Stability against breakup of charges (+3, +3, −2, −4) of masses (3, 3, 3, 1)

Four point charges move in continuous three-dimensional space, with H = Σ pᵢ²/2mᵢ + Σᵢ<ⱼ qᵢqⱼ/rᵢⱼ and ħ = 1. Particles 1 to 4 have charges +3, +3, −2, −4 and masses 3, 3, 3, 1. E is the bottom of the spectrum, at zero total momentum, with identical particles symmetric in space. Labels such as 13 name groups of particles. Is there a bound state, and by how much?

All bounds are rounded outwards (lower ones down, upper ones up). Percentages come from the printed numbers and, except the first trial function's, are rounded down.

By the HVZ theorem the continuum starts at the lowest breakup into two fragments. A trial energy proves binding only against lower bounds on those. A fragment with no attraction counts as 0, and a pair with attraction −g/r and ν = 1/mᵢ + 1/mⱼ has −g²/(2ν). Triples are bounded below by a verified local energy (Barta) or by their pairs. Upper bounds come from Gaussians or from their own breakups. Rounded outwards:
13, 23: g = 6, ν = 2/3, energy −27
14, 24: g = 12, ν = 4/3, energy −54
123: [−27.062, −27.000], not shown to be below its pair 13
124: [−68.873, −68.707], at least 27% below its pair 14
134, 234: [−54.095, −54.000], not shown to be below its pair 14

The breakups, up to symmetry, are:
fragments | their charges | energy
13 + 24 | +1, −1 | −81
124 + 3 | +2, −2 | [−68.873, −68.707]
134 + 2 | −3, +3 | [−54.095, −54.000]
123 + 4 | +4, −4 | [−27.062, −27.000]
12 + 34 | +6, −6 | 0
The lowest is 13 + 24. If the lowest breakup has oppositely charged fragments, their 1/r tail binds them. Here every breakup is of that type. So the system is bound whatever a trial function gives.

A first trial function is exp(−Σ aᵢⱼrᵢⱼ²), with a₁₃ = a₂₃ = 9.2, a₁₄ = a₂₄ = 11 and the rest zero. Its kinetic energy is (3/2)Σaν ≈ (3/2)(2 × 9.2 × 2/3 + 2 × 11 × 4/3) ≈ 62.4. Each ⟨1/r⟩ is √(8/(πΩ)), where Ω is the pair's resistance in a network of conductances aᵢⱼ: Ω₁₂ = 0.09901, Ω₁₃ = Ω₂₃ = 0.07910, Ω₁₄ = Ω₂₄ = 0.07021, Ω₃₄ = 0.09980. The potential energy is 9 × 5.071 − 12 × 5.674 − 24 × 6.022 + 8 × 5.051 ≈ −126.6. The total, about −64.2, is 21% short of −81.000.

Sums of such Gaussians, symmetrized and with every aᵢⱼ locally optimized as a random search adds terms, under a growing cap on their widths, give in ball arithmetic the upper bounds U. Margins are relative, and rounded down.
Gaussians | U | margin below −81.000 | seconds
1 | −72.5 | −10.5% | 0.02
3 | −83.3 | 2.83% | 0.08
8 | −87.2 | 7.65% | 0.3
20 | −88.374 | 9.10% | 1.0
60 | −88.607 | 9.39% | 2.9
200 | −88.625 | 9.41% | 12

U first passes −81.000 with three Gaussians. The system is bound, by at least 7.62. A separate splitting of H into triples gives E ≥ −98.61, so the binding energy is at most 17.7.

In the last trial state (⟨1/r⟩ is rounded so as to raise the energy, and ⟨r⟩ is uncertified):
pairs | qᵢqⱼ | ⟨1/r⟩ | ⟨r⟩ | ⟨r⟩ of the pair alone
12 | +9 | 4.6286 | 0.273 | –
13, 23 | −6 | 6.6623 | 0.231 | 0.167
14, 24 | −12 | 7.2600 | 0.216 | 0.167
34 | +8 | 4.4101 | 0.294 | –